Casimir bounds for spins 5/2 on a dodecagonal bipyramid

All 14 sites have spin s = 5/2. H = Σ J Sᵢ·Sⱼ over 36 bonds:
J = 3 on 1–13, 1–14, 2–13, 2–14, 3–13, 3–14, 4–13, 4–14, 5–13, 5–14, 6–13, 6–14, 7–13, 7–14, 8–13, 8–14, 9–13, 9–14, 10–13, 10–14, 11–13, 11–14, 12–13, 12–14
J = 2 on 1–2, 1–12, 2–3, 3–4, 4–5, 5–6, 6–7, 7–8, 8–9, 9–10, 10–11, 11–12
Bound E₀, the lowest of its 7.8×10¹⁰ energies, by splitting H into solvable pieces.

Bounds are rounded outwards (lower ones down, upper ones up). Gaps, the slack and its shares come from the printed numbers.

If H is a sum of pieces, E₀ is at least the sum of their lowest eigenvalues. S(A) sums the spins on the sites A, so S(A)² = Σ s(s+1) + 2Σ Sᵢ·Sⱼ. Two such spins of sizes a and b, coupled to c (written a ⊗ b → c), have S(A)·S(B) = [c(c+1) − a(a+1) − b(b+1)]/2. Images are under the 48 symmetries generated by (2 12)(3 11)(4 10)(5 9)(6 8), (13 14) and (1 2 3 4 5 6 7 8 9 10 11 12).

Minimizing each bond, E₀ ≥ −12×2×(5/2)×(5/2 + 1) − 24×3×(5/2)×(5/2 + 1) = −840. That would need S₁₃·S(1…12) = −12×8.75 = −105, below its minimum −77.5.

A star is a site with some of its neighbours. A linear program shares the couplings among stars:
  2 S₁₃·S(1…12) ≥ −2×(5/2)×(30 + 1) = −155; likewise S₁₄·S(1…12)
  S₁·S(2,12,13,14) ≥ −(5/2)×(10 + 1) = −27.5 [12 images]
Pairs in several pieces get their full J: 2×1 = 2 on 1–2; 2 + 1 = 3 on 1–13 (and pairs equivalent by symmetry). So E₀ ≥ −2×155 − 12×27.5 = −640. No weights do better: ⟨Sᵢ·Sⱼ⟩ = −175/24 on 1–2; −155/24 on 1–13 (and images) obeys all such inequalities at this energy. But it makes S(1,2,13)² = 26.25 + 2×(−175/24 − 2×155/24) = −85/6, below its minimum 0.75.

Adding triangles:
  S₁₃·S(1…12) ≥ −(5/2)×(30 + 1) = −77.5; likewise S₁₄·S(1…12)
  0.5 S(1,2,13)² ≥ 0.5×(1/2)×(3/2) = 0.375 [24 images]
Pairs in several pieces get their full J: 2×1 = 2 on 1–2; 3×1 = 3 on 1–13 (and pairs equivalent by symmetry). Subtract the squares' s(s+1) terms, 36×8.75 = 315. So E₀ ≥ −2×77.5 + 24×0.375 − 315 = −461. Bicliques such as S(13,14)·S(1…12) gain nothing.

S(A)², S(B)² and S(A)·S(B) commute, so mixed pieces are solvable too, bonded or not:
  2.82 S₁₃·S(1…12) + 0.18 S(1…12)² is least at 5/2 ⊗ 19 → 33/2: 2.82×(−50) + 0.18×380 = −72.6 [2 images]
  −0.2 S(1,2)·S(3,4,5,6) + 0.15 S(1,2)² + 0.05 S(3,4,5,6)² is least at 5 ⊗ 10 → 15: −0.2×50 + 0.15×30 + 0.05×110 = 0 [24 images]
  −0.03 S(1,2)·S(6,7,8,13) + 0.01 S(1,2)² + 0.015 S(6,7,8,13)² is least at 5 ⊗ 5 → 10: −0.03×25 + 0.01×30 + 0.015×30 = 0 [48 images]
  −0.03 S(1,5)·S(3,7,8,13) + 0.005 S(1,5)² + 0.02 S(3,7,8,13)² is least at 5 ⊗ 3 → 8: −0.03×15 + 0.005×30 + 0.02×12 = −0.06 [48 images]
  −0.08 S₁·S₃ ≥ −0.08×(5/2)×(5/2) = −0.5 [12 images]
Pairs in several pieces get their full J: 2×0.36 + 2×0.3 + 6×0.1 + 4×0.04 + 8×0.03 + 4×0.02 − 2×0.2 = 2 on 1–2; 2×0.36 + 4×0.1 + 4×0.03 − 12×0.03 − 0.08 − 4×0.2 = 0 on 1–3; 2×0.36 + 2×0.1 − 4×0.03 − 4×0.2 = 0 on 1–4; 2×0.36 + 4×0.04 + 4×0.01 − 4×0.03 − 4×0.2 = 0 on 1–5; 2×0.36 + 4×0.04 − 16×0.03 − 2×0.2 = 0 on 1–6; 2×0.36 − 24×0.03 = 0 on 1–7; 2.82 + 6×0.04 + 6×0.03 − 8×0.03 = 3 on 1–13 (and pairs equivalent by symmetry). Subtract the squares' s(s+1) terms, 24.48×8.75 = 214.2. So E₀ ≥ −2×72.6 − 48×0.06 − 12×0.5 − 214.2 = −368.28.

Any state's mean energy bounds E₀ from above. A collinear state with 13, 14 down frustrates 1–2, 1–12, 2–3, 3–4, 4–5, 5–6, 6–7, 7–8, 8–9, 9–10, 10–11, 11–12 and gives −24×18.75 + 12×12.5 = −300. In a coupled state Sᵢ acts as gᵢS(A) (projection theorem), with g = 1 at first. Joining A to B adds the energy K times the product S(A)·S(B), where K = Σ J gᵢgⱼ over the bonds between them:
  Align S(1,3,5,7,9,11) to 15: g = 1/6.
  Align S(2,4,6,8,10,12) to 15: g = 1/6.
  Align S(13,14) to 5: g = 1/2.
  S(1,3,5,7,9,11) with S(2,4,6,8,10,12), 15 ⊗ 15 → 22: product (506 − 240 − 240)/2 = 13, K = 12×2×(1/6)×(1/6) = 2/3, energy 26/3; g scales by 1/2 and 1/2.
  S(1…12) with S(13,14), 22 ⊗ 5 → 17: product (306 − 506 − 30)/2 = −115, K = 24×3×(1/12)×(1/2) = 3, energy −345.
So E₀ ≤ 26/3 − 345 = −1009/3, with S = 17.

method | certified E₀ | relative gap to −339.36
36 bonds | ≥ −840.00 | 148%
+ 8298 stars | ≥ −640.00 | 89%
+ 24 triangles | ≥ −461.00 | 36%
+ 4119 bicliques | ≥ −461.00 | 36%
134 pieces as above | ≥ −368.28 | 8.5%
best mixed pieces found on pairs, ≤ 6 connected sites, stars or bicliques (0.2 s) | ≥ −367.05 | 8.2%
SDP, ⟨O†O⟩ ≥ 0 for O linear in the spins (8 moments, <0.1 s) | ≥ −446.26 | 32%
SDP, O quadratic (186 moments, 0.2 s) | ≥ −342.06 | 0.80%
collinear | ≤ −300.00 | 12%
coupled | ≤ −336.33 | 0.89%
matrix-product state (80 multiplets kept, S = 16, 6 s) | ≤ −339.36 | 0

Uncertified ⟨Sᵢ·Sⱼ⟩, averaged over images, in the matrix-product state (coupled state in brackets): −0.39 (0.36) on 1–2, −4.58 (−4.79) on 1–13. The last split's slack, −339.36 + 368.28 = 28.92, divides among its pieces by how far their means in that state (from unrounded correlations) exceed their minima:
piece | mean | minimum | share with images
−0.2 S(1,2)·S(3,4,5,6) + 0.15 S(1,2)² + 0.05 S(3,4,5,6)² | 0.56 | 0 | 46%
−0.03 S(1,2)·S(6,7,8,13) + 0.01 S(1,2)² + 0.015 S(6,7,8,13)² | 0.164 | 0 | 27%
−0.03 S(1,5)·S(3,7,8,13) + 0.005 S(1,5)² + 0.02 S(3,7,8,13)² | 0.068 | −0.06 | 21%
2.82 S₁₃·S(1…12) + 0.18 S(1…12)² | −71.93 | −72.6 | 5%
−0.08 S₁·S₃ | −0.49 | −0.5 | <0.5%
Rounding makes the shares total 99%.